Inner projections for two particles in a two-dimensional trap, with dipolar repulsion

Two particles in ℝ² have H = ½(p₁² + p₂² + r₁² + r₂²) + V in oscillator units, with V = 30/r³ at distance r. E is the lowest level with relative angular momentum 4 (as for bosons) and an unexcited centre of mass.

Bounds are rounded outwards (lower ones down, upper ones up). Gaps come from the printed numbers.

Write the state as f(r) times the free r⁴ exp(−r²/4). On f, H = 6 + K + V, and means ⟨…⟩ have the weight r⁹ exp(−r²/2). Here Krᵏ = k rᵏ − k(k + 8) rᵏ⁻², so Kr = −9/r + r and Kr² = −20 + 2r². Its levels are 0, 2, 4, … ⟨Krᵏ⟩ = 0 and ⟨r⟩ = μ = (315/128)√(π/2) ≈ 3.084328 give ⟨r⁻¹⟩ = (1/9)μ, ⟨r²⟩ = 10, ⟨r³⟩ = 11μ, ⟨r⁴⟩ = 120, ⟨r⁵⟩ = 143μ, ⟨r⁶⟩ = 1680 and ⟨r⁷⟩ = 2145μ.

Schwarz's inequality gives V ≥ |g⟩⟨g|/⟨g²/V⟩ for any g. Choosing g = (K − ε)f makes this weaker repulsion solvable: it lifts as many of K's levels above ε as the quadratic form G = ⟨fg⟩ + ⟨g²/V⟩ has negative directions. Try f = 1, with Kf = 0 and 1/V = r³/30:
⟨r³f²⟩ = ⟨r³⟩ = 11μ.
So G ≈ 1.1309ε² − ε, negative from 0 to 0.884. Hence E − 6 ≥ 0.884.

At ε = 1.085, one level must be lifted:
f = 1 − 0.95r − 0.02r²
g = 8.55/r − 0.685 + 0.08075r − 0.0183r²
⟨fg⟩ ≈ ⟨8.55/r − 8.8075 + 0.5605r − 0.0813125r² + 0.01577r³ + 0.000366r⁴⟩ ≈ −4.38279
⟨g²/V⟩ ≈ ⟨2.43675r − 0.39045r² + 0.0616683r³ − 0.0141186r⁴ + 0.00105305r⁵ − 0.000098515r⁶ + 0.000011163r⁷⟩ ≈ 4.38207.
G ≈ −0.00072 < 0, so E − 6 ≥ 1.085. Bazley's projection on 1, 2, 4, 8 and 16 of K's eigenfunctions gives 0.884, 1.061, 1.08459, 1.0855316 and 1.0855352.

Building f from the first n of 1, r, r², …, with Rayleigh–Ritz in the same, encloses E − 6. Gaps are relative to V's shift of this level, about 1.09.
n | lower | upper | gap | time
2 | 1.0845 | 1.0865 | 0.18% | 10 ms
3 | 1.08514 | 1.08579 | 0.060% | 10 ms
4 | 1.08540 | 1.08560 | 0.018% | 10 ms
6 | 1.0855300 | 1.0855378 | 0.00072% | 20 ms
8 | 1.08553643 | 1.08553656 | 1.2×10⁻⁵% | 30 ms
12 | 1.0855365287 | 1.0855365372 | 7.8×10⁻⁷% | 60 ms
So 7.0855365287 ≤ E ≤ 7.0855365372.